Beyond T2 with three-electron density matrices: dihydroxyacetylene (HOCCOH), (6e, 6o)

The model geometry is C2, with these bond lengths in Å: C1–O1, C2–O2 1.31; C1–C2 1.19; O1–H1, O2–H2 0.97. Angles: O1–C1–C2 180°, C1–C2–O2 180°, H1–O1–C1 111°. Dihedral: H1–O1–O2–H2 105°. H is the Coulomb Hamiltonian of 6 electrons in the 6 natural orbitals of a ¹A CASSCF/cc-pVDZ solution, with 12 inner orbitals (6 a, 6 b) kept full. This finite model is defined by its integrals in double precision, and its lower bounds say nothing about the continuum.

Orbitals (C2 labels; main atomic weights):
1 (a): σ(C1–C2); C 2s 52%, C 2p 47%
2 (a): π(C1–C2); C 2p 96%
3 (b): π(C1–C2); C 2p 97%
4 (a), 5 (b): π*(C1–C2); C 2p 92%
6 (b): σ*(C1–C2); C 2s 85%

The determinant Φ with occupations |222000⟩ lies at −226.5243 hartree. E is H's lowest singlet eigenvalue, in millihartree (mEh) from there, and −E will be called the correlation energy. How much of the gap that the two-electron conditions leave do the four three-electron conditions close, and which of them matter?

Energy bounds are rounded outwards (lower ones down, upper ones up). The gaps and percentages that follow come from the printed numbers, except the last sentence's shares, which are rounded to add up to 100%.

⟨H⟩ is linear in the one- and two-electron density matrices (the moments), so its minimum under conditions that every state obeys is a lower bound, here certified in interval arithmetic. The minimizing moments are called the optimum. With annihilators a, occupations n = a†a and their total N, ⟨B†B⟩ ≥ 0 for any linear combination B of monomials aa (D), a†a† (Q) or a†a (G). For aaa (T1) or a†aa (T2), the three-electron terms cancel in ⟨B†B + BB†⟩ ≥ 0. The moments are spin-invariant, and obey the sum rules ⟨X(N − 6)⟩ = ⟨XS_z⟩ = 0 for X = 1 or a†a.

Full CI (92 ¹A functions) gives a state Ψ with the leading weights |222000⟩ 0.940, |211110⟩ 0.016, |220200⟩ 0.012, |202020⟩ 0.012, |121101⟩ 0.0070, |112011⟩ 0.0069. Ψ proves E ≤ −101.5828 and is numerically exact, so a lower bound's gap to that is its own slack. With two-electron moments alone:
conditions | E ≥ | gap | gap over −E | seconds
DQG | −107.32 | 5.7372 | 5.6% | 0.09
DQG+T1 | −104.17 | 2.5872 | 2.5% | 0.2
DQG+T1+T2 | −102.181 | 0.5982 | 0.59% | 0.7

T1 and T2 each ask only that a sum of two squares be positive. With three-electron moments as further unknowns, each square can be held positive alone: ⟨B†B⟩ ≥ 0 for B of type aaa (D3) and a†a†a† (Q3), which add up to T1, and a†aa (E3) and a†a†a (F3), which add up to T2. The sum rules, now also with X = a†a†aa, tie the 20 electron triples to the 15 pairs. The unknowns grow from 201 to 1,571, and the new conditions are matrices of these sizes, by spatial symmetry.
operators | a | b
D3, Q3, spin 1/2 | 35 | 35
D3, Q3, spin 3/2 | 10 | 10
E3, F3, spin 1/2 | 108 | 108
E3, F3, spin 3/2 | 45 | 45

Each line below adds some of them to DQG+T1+T2. An eigenvalue is the least value of a condition's mean square over B with coefficients of norm 1, and the last column has those below −10⁻⁵ of the conditions left out, at the optimum found. That optimum is uncertified. Its three-electron moments do not enter ⟨H⟩ and need not be unique, so one violated inequality can sometimes be mended at no cost, even where the whole condition cannot.
added | E ≥ | gap over −E | share of the DQG+T1+T2 gap closed | seconds | eigenvalues
D3 and Q3 | −102.181 | 0.59% | 0% | 4.3 | E3 −0.0048, F3 −0.0051
E3 | −101.6166 | 0.033% | 94% | 5.5 | Q3 −0.00006, F3 −0.00014
F3 | −101.6231 | 0.040% | 93% | 5.9 | D3 −0.00009, E3 −0.00021
E3 and F3 | −101.5936 | 0.011% | 98% | 7.0 | –
all four | −101.5936 | 0.011% | 98% | 8.1 | –

With D3 and Q3, the optimum violates F3, for example on orbitals 1 [σ(C1–C2)], 2, 3 [π(C1–C2)], 4, 5 [π*(C1–C2)] and 6 [σ*(C1–C2)]. Take B₁ = a†₂↑a†₃↑a₆↓, B₂ = a†₁↑a†₂↑a₄↓ and B₃ = a†₁↑a†₃↑a₅↓.
rounded mean of | Ψ | optimum
B₁†B₁ = (1−n₂↑)(1−n₃↑)n₆↓ = n₆↓ − n₂↑n₆↓ − n₃↑n₆↓ + n₂↑n₃↑n₆↓ | 0.000327 | 0.000165
B₂†B₂ = (1−n₁↑)(1−n₂↑)n₄↓ | 0.000238 | 0.000141
B₃†B₃ = (1−n₁↑)(1−n₃↑)n₅↓ | 0.000239 | 0.000140
B₁†B₂ = (1−n₂↑)a†₁↑a†₆↓a₄↓a₃↑ | −0.000068 | −0.000131
B₁†B₃ = −(1−n₃↑)a†₁↑a†₆↓a₅↓a₂↑ | −0.000069 | −0.000132
B₂†B₃ = −(1−n₁↑)a†₃↑a†₄↓a₅↓a₂↑ | −0.000011 | −0.000037
For B = B₁ + B₂ + B₃, the last column gives ⟨B†B⟩ = 0.000165 + 0.000141 + 0.000140 − 2×0.000131 − 2×0.000132 − 2×0.000037 = −0.000154, against 0.000508 in Ψ. T2 lets this pass, because the optimum's ⟨BB†⟩ is about 2.8, which makes up for it. Imposing this 3×3 block alone gains next to nothing.

With E3, the optimum violates F3, for example on orbitals 1 [σ(C1–C2)], 2, 3 [π(C1–C2)], 4 [π*(C1–C2)] and 6 [σ*(C1–C2)]. Take B₁ = a†₄↑a†₆↓a₂↓, B₂ = a†₄↓a†₆↑a₂↓, B₃ = a†₁↓a†₃↑a₂↓ and B₄ = a†₁↑a†₃↓a₂↓.
rounded mean of | Ψ | optimum
B₁†B₁ = n₂↓(1−n₄↑)(1−n₆↓) = n₂↓ − n₂↓n₄↑ − n₂↓n₆↓ + n₂↓n₄↑n₆↓ | 0.949744 | 0.949702
B₂†B₂ = n₂↓(1−n₄↓)(1−n₆↑) | 0.948371 | 0.948334
B₃†B₃ = (1−n₁↓)n₂↓(1−n₃↑) | 0.003398 | 0.003369
B₄†B₄ = (1−n₁↑)n₂↓(1−n₃↓) | 0.003319 | 0.003257
B₁†B₂ = n₂↓a†₄↓a†₆↑a₆↓a₄↑ | −0.002788 | −0.002777
B₁†B₃ = n₂↓a†₁↓a†₃↑a₆↓a₄↑ | 0.047702 | 0.047673
B₁†B₄ = n₂↓a†₁↑a†₃↓a₆↓a₄↑ | −0.028603 | −0.028521
B₂†B₃ = n₂↓a†₁↓a†₃↑a₆↑a₄↓ | −0.028666 | −0.028594
B₂†B₄ = n₂↓a†₁↑a†₃↓a₆↑a₄↓ | 0.047396 | 0.047347
B₃†B₄ = n₂↓a†₁↑a†₃↓a₃↑a₁↓ | −0.002789 | −0.002743
For B = 3B₁ − 3B₂ − 31B₃ + 44B₄, the last column gives ⟨B†B⟩ = 9×0.949702 + 9×0.948334 + 961×0.003369 + 1936×0.003257 + 18×0.002777 − 186×0.047673 − 264×0.028521 − 186×0.028594 − 264×0.047347 + 2728×0.002743 = −0.056439, against 0.164489 in Ψ. T2 lets this pass, because the optimum's ⟨BB†⟩ is about 55, which makes up for it. Imposing this 4×4 block alone gives E ≥ −101.6164, closing 0.6% of the gap of that rung.

With F3, the optimum violates E3, for example on orbitals 1 [σ(C1–C2)], 3 [π(C1–C2)], 4, 5 [π*(C1–C2)] and 6 [σ*(C1–C2)]. Take B₁ = a†₃↓a₅↑a₁↑, B₂ = a†₆↓a₅↑a₄↑, B₃ = a†₁↓a₅↑a₃↑ and B₄ = a†₄↓a₆↑a₅↑.
rounded mean of | Ψ | optimum
B₁†B₁ = n₁↑(1−n₃↓)n₅↑ = n₁↑n₅↑ − n₁↑n₃↓n₅↑ | 0.006221 | 0.006250
B₂†B₂ = n₄↑n₅↑(1−n₆↓) | 0.002788 | 0.002784
B₃†B₃ = (1−n₁↓)n₃↑n₅↑ | 0.002652 | 0.002638
B₄†B₄ = (1−n₄↓)n₅↑n₆↑ | 0.000512 | 0.000484
B₁†B₂ = n₅↑a†₁↑a†₆↓a₄↑a₃↓ | 0.000040 | 0.000054
B₁†B₃ = −n₅↑a†₁↑a†₁↓a₃↓a₃↑ | −0.000247 | −0.000255
B₁†B₄ = −n₅↑a†₁↑a†₄↓a₆↑a₃↓ | 0.001637 | 0.001640
B₂†B₃ = n₅↑a†₁↓a†₄↑a₆↓a₃↑ | −0.002419 | −0.002411
B₂†B₄ = n₅↑a†₄↑a†₄↓a₆↓a₆↑ | 0.000121 | 0.000233
B₃†B₄ = −n₅↑a†₃↑a†₄↓a₆↑a₁↓ | −0.000041 | −0.000059
For B = B₁ + B₂ + B₃ − 4B₄, the last column gives ⟨B†B⟩ = 0.006250 + 0.002784 + 0.002638 + 16×0.000484 + 2×0.000054 − 2×0.000255 − 8×0.001640 − 2×0.002411 − 8×0.000233 + 8×0.000059 = −0.000320, against 0.000865 in Ψ. T2 lets this pass, because the optimum's ⟨BB†⟩ is about 0.19, which makes up for it. Imposing this 4×4 block alone gains next to nothing.

The optima can be compared with Ψ. In this selection, n with no arrow counts both spins, and S is an orbital's spin.
rounded mean of | Ψ | all four | DQG+T1+T2 | DQG
n₁ | 1.981 | 1.981 | 1.980 | 1.977
n₂ | 1.948 | 1.948 | 1.947 | 1.944
n₃ | 1.947 | 1.947 | 1.946 | 1.943
n₄ | 0.051 | 0.051 | 0.053 | 0.055
n₅ | 0.051 | 0.051 | 0.052 | 0.055
n₆ | 0.022 | 0.022 | 0.022 | 0.025
a†₄↑a†₄↓a₃↓a₃↑ | −0.113 | −0.113 | −0.114 | −0.112
a†₅↑a†₅↓a₂↓a₂↑ | −0.112 | −0.112 | −0.113 | −0.111
a†₆↑a†₆↓a₁↓a₁↑ | −0.043 | −0.043 | −0.043 | −0.036
S₃·S₄ | −0.013 | −0.013 | −0.012 | −0.012
S₂·S₃ | −0.006 | −0.006 | −0.007 | −0.004

So −101.5936 ≤ E ≤ −101.5828. The three-electron conditions divide the gap by about 0.5982/0.0108 = 55, for 12 times the run time. What is left is the sum of the certificate's squares in Ψ. In the one found, before rounding, E3 holds 60% and F3 holds 40%.